SU(2) electrons at fillings 1/2, 4/5 and 5/3 of the n = 2 Landau level, near a stronger dielectric

Electrons with two degenerate flavours on the infinite plane are confined to the n = 2 Landau level, with ν particles per flux quantum. Lengths are in magnetic lengths ℓ, and energies in e²/ℓ. A half-space with 9 times the host's permittivity begins at distance 3, which gives each unit charge an image −0.8. The pair potential is v(r) = 1/r − 0.8/√(r² + 36), with transform v̂(k) = 2π(1 − 0.8 exp(−6k))/k. The level's form factor is F = 1 − x + (1/8)x², with x = k². We bound ε, the least interaction energy per particle less the uniform mean field, over all flavour states, in this projected model.

Bounds are rounded outwards: lower ones and their terms down, and upper ones (the trial states' energies) up. Gaps and percentages come from the printed numbers.

The guiding centres Rⱼ have a structure factor s = ⟨|Σⱼ exp(ik·Rⱼ)|²⟩/N ≥ 0, averaged over angles and without the mean density's peak. Write x = k² and [f] = ∫s f exp(−x/2) dx. A particle has on average aₘ = 2ν − 2(−1)ᵐ + [Lₘ] ≥ 0 partners of relative angular momentum m, with Laguerre's Lₘ(x). Swapping a pair's flavours gives −(−1)ᵐ, so the SU(2) generators' structure factor, also nonnegative, has moments [Lₘ]′ = 3 − (3/2)aₘ for even m and −3 + (1/2)aₘ for odd m. Pairs of holes can't be negative in number either, so aₘ ≥ 12 − 12/ν for odd m and 4 − 4/ν for even m. With U = (1 − x + (1/8)x²)² v̂/(4π), ε = ε₀ + [U]/2, where ε₀ = −½∫U exp(−x/2) dx = −0.34193, rounded down. Since s ≥ 0, any W ≤ U has [W] ≤ [U], and any Y ≥ 0 has [Y] ≥ 0. A certificate is a W whose moment the constraints bound from below. Interval arithmetic proves each inequality for all x > 0.

ν = 1/2.
W = 0.053L₀ + 0.034L₂ + 0.052L₄ + 0.006L₅ = 0.145 − 0.306x + 0.406x²/2 − 0.268x³/6 + 0.082x⁴/24 − 0.006x⁵/120 ≤ U

x | 0.5 | 1.2 | 2.4 | 4 | 7.7 | 9.6 | 17.4
U | 0.1973 | 0.0002 | 0.1492 | 0.2500 | 0.0912 | 1.376 | 55.12
W | 0.0374 | −0.0001 | 0.0718 | 0.1338 | 0.0901 | 1.340 | 54.41

So [W] = 0.266 − 0.29ν + 0.053a₀ + 0.034a₂ + 0.052a₄ + 0.006a₅, and ε ≥ −0.34193 + 0.06050 = −0.28143.

ν = 4/5.
W = 0.0478L₀ + 0.0313L₂ + 0.0468L₄ + 0.0032L₅ = 0.1291 − 0.2658x + 0.3441x²/2 − 0.2192x³/6 + 0.0628x⁴/24 − 0.0032x⁵/120 ≤ U

x | 0.5 | 1.2 | 2.5 | 4 | 7.1 | 9.5 | 15 | 26.8
U | 0.1973 | 0.0002 | 0.1634 | 0.2500 | 0.0076 | 1.255 | 25.76 | 395
W | 0.0348 | 0.0001 | 0.0687 | 0.1231 | 0.0075 | 1.058 | 23.77 | 395

So [W] = 0.2454 − 0.2582ν + 0.0478a₀ + 0.0313a₂ + 0.0468a₄ + 0.0032a₅, and ε ≥ −0.34193 + 0.01942 = −0.32251.

ν = 5/3.
W = 0.0753L₀ − 0.00005L₁ + 0.0433L₂ + 0.01355L₃ + 0.06115L₄ + 0.00975L₅ = 0.203 − 0.42055x + 0.54835x²/2 − 0.35565x³/6 + 0.1099x⁴/24 − 0.00975x⁵/120 ≤ U
Y = 0.0004L₀ − 0.0001L₁ + 0.0002L₂ − 0.0001L₃ + 0.0001L₄ − 0.0001L₅ = 0.0004 + 0.0001x − 0.0005x²/2 + 0.0007x³/6 − 0.0004x⁴/24 + 0.0001x⁵/120 ≥ 0

x | 0.5 | 1.2 | 2.4 | 4 | 6.2 | 9.6 | 14.3
U | 0.1973 | 0.0002 | 0.1492 | 0.2500 | 0.0313 | 1.376 | 19.88
W | 0.0541 | 0.00002 | 0.0990 | 0.2031 | 0.0300 | 1.259 | 19.82
Y | 0.0004 | 0.0003 | 0.0003 | 0.0009 | 0.0022 | 0.0079 | 0.0932

So [W] − [Y]′ ≥ 0.03493 + 0.0759(a₀ − 8/5) + 0.0436(a₂ − 8/5) + 0.0136(a₃ − 24/5) + 0.0613(a₄ − 8/5) + 0.0098(a₅ − 24/5), and ε ≥ −0.34193 + 0.01746 = −0.32447.

Upper bounds come from Hartree–Fock states with full flavours and one partly filled. Uniform occupation f of a flavour gives its particles fε₀.

State | ν = 1/2 | ν = 4/5 | ν = 5/3
uniform occupation | −0.1709 | −0.2735 | −0.2963
stripes | −0.2495 (period 6.2) | −0.3000 (period 6.1) | −0.3162 (period 6.1)
triangular Wigner crystal | −0.2311 | −0.3042 (of holes) | −0.3130 (of holes)
triangular crystal of 2-particle bubbles | −0.2398 | −0.3020 (of holes) | −0.3179 (of holes)
triangular crystal of 3-particle bubbles | −0.2482 | −0.2899 (of holes) | −0.3167 (of holes)
triangular crystal of 4-particle bubbles | −0.2465 | – | −0.3118 (of holes)

Optimized lower bounds follow, first from the pair constraints up to a given m, and last with one group of them left out.

Constraints | ν = 1/2 | ν = 4/5 | ν = 5/3 | Time
s ≥ 0 alone | −0.3420 | −0.3420 | −0.3420 | –
m ≤ 1 | −0.3420 | −0.3420 | −0.3420 | 0.1 s
m ≤ 3 | −0.3420 | −0.3420 | −0.3420 | 0.2 s
m ≤ 5 | −0.2806 | −0.3225 | −0.3241 | 0.09 s
m ≤ 7 | −0.2806 | −0.3211 | −0.3236 | 0.2 s
m ≤ 11 | −0.2803 | −0.3210 | −0.3236 | 0.2 s
m ≤ 15 | −0.2803 | −0.3210 | −0.3236 | 0.3 s
m ≤ 19 | −0.2803 | −0.3210 | −0.3236 | 0.3 s
m ≤ 19 without aₘ ≥ 0 | −0.3420 | −0.3420 | −0.3236 | –
m ≤ 19 without the flavour channel | −0.2803 | −0.3210 | −0.3236 | –
m ≤ 19 without hole pairs | – | – | −0.3420 | –

With gaps relative to the best trial energy:
At ν = 1/2, −0.2803 ≤ ε ≤ −0.2495 (12%); at maximal polarization, the pair constraints of the one partly filled flavour give ε ≥ −0.2797.
At ν = 4/5, −0.3210 ≤ ε ≤ −0.3042 (5.5%); at maximal polarization, the pair constraints of the one partly filled flavour give ε ≥ −0.3102.
At ν = 5/3, −0.3236 ≤ ε ≤ −0.3179 (1.8%); at maximal polarization, the pair constraints of the one partly filled flavour give ε ≥ −0.3234.

The first amplitudes at the relaxations' optima are uncertified, and 0 means under 0.0005.

m | 0 | 1 | 2 | 3 | 4 | 5 | 6 | 7
pseudopotential Vₘ | 0.389 | 0.247 | 0.263 | 0.209 | 0.234 | 0.159 | 0.128 | 0.109
ν = 1/2: aₘ with pair constraints | 0 | 2.19 | 0 | 0.52 | 0 | 0 | 1.86 | 3.43
in the best trial state | 0 | 1.96 | 0 | 1.29 | 0 | 1.61 | 0 | 1.96
ν = 4/5: aₘ with pair constraints | 0 | 3.22 | 0 | 2.93 | 0 | 0.79 | 4.23 | 0
in the best trial state | 0 | 3.00 | 0 | 3.04 | 0 | 3.18 | 0 | 3.35
ν = 5/3: aₘ with pair constraints | 1.60 | 5.04 | 1.60 | 4.80 | 1.60 | 4.80 | 1.60 | 4.80